Ising model on the triangular bilayer, with J₁, J₁′, J₂, J₄, J₄′ and h

The infinite triangular bilayer consists of the integer points (x, y, z) with z = 0 or 1, with metric R² = x² + xy + y² + z². Each site has a spin σ = ±1, and H = Σ J σᵢσⱼ − Σ h σᵢ, counting each pair once, with couplings labelled by symmetry class.

class | R² | example | pairs per site
1 | 1 | (0,0,0) to (1,0,0), Δz = 0 | 3
1′ | 1 | (0,0,0) to (0,0,1), Δz = ±1 | 1/2
2 | 2 | (0,0,0) to (1,0,1) | 3
4 | 4 | (0,0,0) to (2,0,0), Δz = 0 | 3
4′ | 4 | (0,0,0) to (1,1,1), Δz = ±1 | 3

Bound the ground-state energy per site, E₀, for (J₁, J₁′, J₂, J₄, J₄′, h) = (3, −2, 1, −1, 1, 11), (5, −1, 3, 1, 1, 5) and (4, 2, −1, −1, 1, 16).

With spatial averages M = ⟨σ⟩ and C = ⟨σᵢσⱼ⟩, the energy per site is E = 3J₁C₁ + (1/2)J₁′C₁′ + 3J₂C₂ + 3J₄C₄ + 3J₄′C₄′ − hM. An inequality that holds in every state of a small cluster can be averaged over all the cluster's symmetry images. That makes it a linear constraint on these moments in any configuration, periodic or not. Below, a, b, c, … are the values on a cluster's sites, in order, and brackets give the classes of their pairs. Each step adds a constraint that the last optimum violates, and minimizes E again. The steps were picked from a wider search, with the final certificate known.

For (3, −2, 1, −1, 1, 11), E = −11M + 9C₁ − C₁′ + 3C₂ − 3C₄ + 3C₄′. Term by term, E ≥ −30 at the moments (M, C₁, C₁′, C₂, C₄, C₄′) = (1, −1, 1, −1, 1, −1).
On the pair a (0,0,0), b (1,0,0) [in class 1], L₁ = ⟨(1−a)(1−b)⟩ = 1 − 2M + C₁ ≥ 0. It was −2 at the last optimum; now linear programming gives E ≥ −19 at (0, −1, 1, −1, 1, −1).
On the triangle a (0,0,0), b (1,0,0), c (1,1,1) [ab in class 1; bc in 2; ac in 4′], ⟨(a+b+c)²⟩ = 3 + 2C₁ + 2C₂ + 2C₄′ ≥ 1, as the sum is odd, so L₂ = 1 + C₁ + C₂ + C₄′ ≥ 0. It was −2; now E ≥ −13 at (0, −1, 1, −1, 1, 1).
On (0,0,0), (1,0,0), (0,1,0) [all pairs in class 1], (a+b+c)² ≥ 1 gives L₃ = 1 + 3C₁ ≥ 0. It was −2; now E ≥ −38/3 at (1/3, −1/3, 1, −1, 1, 1/3).
On the tetrahedron a (0,0,0), b (1,0,0), c (0,1,0), d (1,1,1) [ab, ac, bc in 1; bd, cd in 2; ad in 4′], ⟨(a+b+c+d−1)²⟩ = 5 − 8M + 6C₁ + 4C₂ + 2C₄′ ≥ 1, so L₄ = 2 − 4M + 3C₁ + 2C₂ + C₄′ ≥ 0. It was −2; now E ≥ −35/3 at (1/3, −1/3, 1, 2/3, 1, −1).
On (0,0,0), (1,1,1) [in class 4′], L₅ = ⟨(1−a)(1−b)⟩ = 1 − 2M + C₄′ ≥ 0. It was −2/3; now E ≥ −32/3 at (1/3, −1/3, 1, 1/3, 1, −1/3).
On (0,0,0), (2,0,0), (0,1,1) [ac in 2; ab in 4; bc in 4′], (b+c−a)² ≥ 1 gives L₆ = 1 − C₂ − C₄ + C₄′ ≥ 0. It was −2/3; now E ≥ −10 at (1/3, −1/3, 1, 1/9, 1, 1/9).
On the tetrahedron a (0,0,0), b (1,0,0), c (0,1,0), d (0,0,1) [ab, ac, bc in 1; ad in 1′; bd, cd in 2], ⟨(a+b+c−d−1)²⟩ = 5 − 4M + 6C₁ − 2C₁′ − 4C₂ ≥ 1, so L₇ = 2 − 2M + 3C₁ − C₁′ − 2C₂ ≥ 0. It was −8/9; now E ≥ −19/2 at (1/2, 0, 1, 0, 1, 0).
The certificate is E + 19/2 = (19/8)L₄ + (1/8)L₅ + (1/2)L₆ + (5/8)L₇ + (3/8)(1 − C₁′) + (5/2)(1 − C₄), in which no term is negative. From above, a search of periodic cells suggests σ = −1 only at (0,0,0), (0,0,1), with periods (2,0,0), (0,2,0) (8-site cell). Per cell 12 of 24, 0 of 4, 12 of 24, 0 of 24 and 12 of 24 pairs are antiparallel, which matches the optimum, so E₀ = −19/2.
Relative to the ordering energy (a uniformly random configuration’s energy minus this one’s), 19/2, the gap went 216%, 100%, 37%, 33%, 23%, 12%, 5.3%, 0, and dropping one constraint reopens it to 33% (L₄), 3.9% (L₆) or 5.3% (L₇). Dropping just L₅ costs nothing. For general couplings the multipliers are (6J₁ + 6J₂ + 6J₄′ − h)/8 on L₄, (5h − 14J₁ − 6J₂ − 6J₄′)/8 on L₅, (2J₁ + 6J₄′ − h)/2 on L₆, (2J₁ − 6J₂ − 6J₄′ + h)/8 on L₇, (6J₂ + 6J₄′ − 2J₁ − 4J₁′ − h)/8 on (1 − C₁′) and (h − 2J₁ − 6J₄ − 6J₄′)/2 on (1 − C₄). Varying h alone, the proof holds for 54/5 ≤ h ≤ 12.

For (5, −1, 3, 1, 1, 5), E = −5M + 15C₁ − (1/2)C₁′ + 9C₂ + 3C₄ + 3C₄′. With L₁ to L₇, E ≥ −47/3 at (−1/6, −1/3, 1, −1, −1, 1/3).
On (0,0,0), (2,0,0), (1,0,1) [ac, bc in 2; ab in 4], (a+b+c)² ≥ 1 gives L₈ = 1 + 2C₂ + C₄ ≥ 0. It was −2; now E ≥ −65/6 at (1/12, −1/3, 5/6, 0, −1, −2/3).
On (0,0,0), (2,0,0), (0,2,0) [all pairs in class 4], (a+b+c)² ≥ 1 gives L₉ = 1 + 3C₄ ≥ 0. It was −2; now E ≥ −21/2 at (0, −1/3, 1, −1/3, −1/3, −1/3).
On a (1,0,0), b (0,1,0), c (1,1,0), d (0,0,1), e (2,0,1) [ab, ac, bc in 1; ad, ae, bd, ce in 2; de in 4; be, cd in 4′], ⟨(a+b+c+d+e)²⟩ = 5 + 6C₁ + 8C₂ + 2C₄ + 4C₄′ ≥ 1, so L₁₀ = 2 + 3C₁ + 4C₂ + C₄ + 2C₄′ ≥ 0. It was −4/3; now E ≥ −28/3 at (1/6, −1/3, 1, −1/3, −1/3, 1/3).
On a (0,0,0), b (2,0,0), c (0,2,0), d (1,0,1), e (0,1,1), f (1,1,1) [de, df, ef in 1; ad, ae, bd, bf, ce, cf in 2; ab, ac, bc in 4; af, be, cd in 4′], ⟨(a+b+c+d+e+f−1)²⟩ = 7 − 12M + 6C₁ + 12C₂ + 6C₄ + 6C₄′ ≥ 1, so L₁₁ = 1 − 2M + C₁ + 2C₂ + C₄ + C₄′ ≥ 0. It was −1/3; now E ≥ −163/18 at (1/9, −1/3, 1, −5/9, 1/9, 5/9).
On (0,0,0), (0,1,0), (1,0,1) [ab in 1; ac, bc in 2], (a+b+c)² ≥ 1 gives L₁₂ = 1 + C₁ + 2C₂ ≥ 0. It was −4/9; now E ≥ −17/2 at (0, −1/3, 1, −1/3, −1/3, 1/3).
The certificate is E + 17/2 = (7/2)L₃ + (1/4)L₈ + (1/4)L₁₀ + (5/2)L₁₁ + (5/4)L₁₂ + (1/2)(1 − C₁′). Take σ = −1 only where x − y ≡ 0, 1 mod 4 (8-site cell). Per cell 16 of 24, 0 of 4, 16 of 24, 16 of 24 and 8 of 24 pairs are antiparallel, which matches the optimum, so E₀ = −17/2.
Relative to the ordering energy, 17/2, the gap went 84%, 27%, 24%, 9.8%, 6.5%, 0, and dropping one constraint reopens it to 55% (L₃), 3.9% (L₁₀), 9.8% (L₁₁) or 6.5% (L₁₂). Dropping just L₈ costs nothing. The simpler choice of σ = −1 only where x − y ≡ 0 mod 3 (6-site cell) has moments (1/3, −1/3, 1, −1/3, −1/3, 1), so the certificate's nonzero term is L₁₀ = 4/3, and it lies (1/4)·(4/3) = 1/3 above the lower bound.

For (4, 2, −1, −1, 1, 16), E = −16M + 12C₁ + C₁′ − 3C₂ − 3C₄ + 3C₄′. With L₁ to L₁₂, E ≥ −40/3 at (1/3, −1/3, −1, 2/3, 1, 2/3).
On (0,0,0), (0,0,1) [in class 1′], L₁₃ = ⟨(1−a)(1−b)⟩ = 1 − 2M + C₁′ ≥ 0. It was −2/3; now E ≥ −38/3 at (1/3, −1/3, −1/3, 1/3, 1, 1/3).
On a (0,0,0), b (1,0,0), c (2,0,0), d (0,1,0), e (1,1,0), add these lines, whose means follow the arrows:
  −(a + c) − 2(b + d + e) → −8M
  2(ad + bd + be + ce + de) + ab + bc → 12C₁
  −2ac → −2C₄
Over 2⁵ states the least sum is −6, so L₁₄ = 3 − 4M + 6C₁ − C₄ ≥ 0. It was −4/3; now E ≥ −82/7 at (3/7, −1/7, −1/7, 3/7, 3/7, −1/7).
On a (0,0,0), b (2,0,0), c (0,1,0), d (1,0,1), e (1,1,1), f (1,2,1), add:
  −(a + c + e + f) → −4M
  ac + de → 2C₁
  −(bd + be + cd) → −3C₂
  −(ab + df) → −2C₄
  ae + bf + cf → 3C₄′
Over 2⁶ states the least sum is −4, so L₁₅ = 4 − 4M + 2C₁ − 3C₂ − 2C₄ + 3C₄′ ≥ 0. It was −4/7; now E ≥ −146/13 at (5/13, −3/13, −3/13, 5/13, 1/13, −3/13).
On a (0,0,0), b (2,0,0), c (0,1,0), d (1,1,0), e (1,0,1), f (0,1,1), add:
  −(b + c + d + f) → −4M
  ac + bd + cd + ef → 4C₁
  −(ae + af + ce + de) → −4C₂
  −ab → −C₄
  bf → C₄′
Over 2⁶ states the least sum is −4, so L₁₆ = 4 − 4M + 4C₁ − 4C₂ − C₄ + C₄′ ≥ 0. It was −4/13; now E ≥ −190/17 at (7/17, −3/17, −3/17, 5/17, 5/17, −3/17).
On a (1,−1,0), b (0,0,0), c (1,0,0), d (2,0,0), e (0,1,0), f (0,0,1), g (1,0,1), k (0,1,1), l (1,1,1) [ab, ac, bc, be, cd, ce, fg, fk, gk, gl, kl in 1; bf, cg, ek in 1′; af, ag, bg, bk, cf, ck, cl, dg, dl, ef, eg, el in 2; ad, ae, de, fl in a further class 3, with R² = 3; bd in 4; ak, bl, dk in 4′; al, df in a further class 5, with R² = 5], ⟨(a+2b+c−d+e+f+g+k+l−3)²⟩ = 21 − 48M + 24C₁ + 8C₁′ + 20C₂ − 4C₄ + 4C₄′ ≥ 1, so L₁₇ = 5 − 12M + 6C₁ + 2C₁′ + 5C₂ − C₄ + C₄′ ≥ 0. It was −6/17; now E ≥ −11 at (1/2, 0, 0, 1/3, 1, 1/3).
The certificate is E + 11 = L₁ + (1/2)L₁₄ + (1/2)L₁₅ + L₁₆ + (1/2)L₁₇. Take σ = −1 only at (0,0,0), (1,0,1), with periods (2,0,0), (0,2,0) (8-site cell). Per cell 12 of 24, 2 of 4, 8 of 24, 0 of 24 and 8 of 24 pairs are antiparallel, which matches the optimum, so E₀ = −11.
Relative to the ordering energy, 11, the gap went 21%, 15%, 6.5%, 2.1%, 1.6%, 0, and dropping one constraint reopens it to 1.1% (L₁), 2.8% (L₁₄), 1.7% (L₁₅), 2.1% (L₁₆) or 1.6% (L₁₇). The simpler choice of σ = −1 only where x − y − z ≡ 0 mod 3 (6-site cell) has moments (1/3, −1/3, −1/3, 1/3, −1/3, −1/3), so the certificate's nonzero term is L₁₅ = 2/3, and it lies (1/2)·(2/3) = 1/3 above the lower bound.

The searches whose results were kept took 1 s.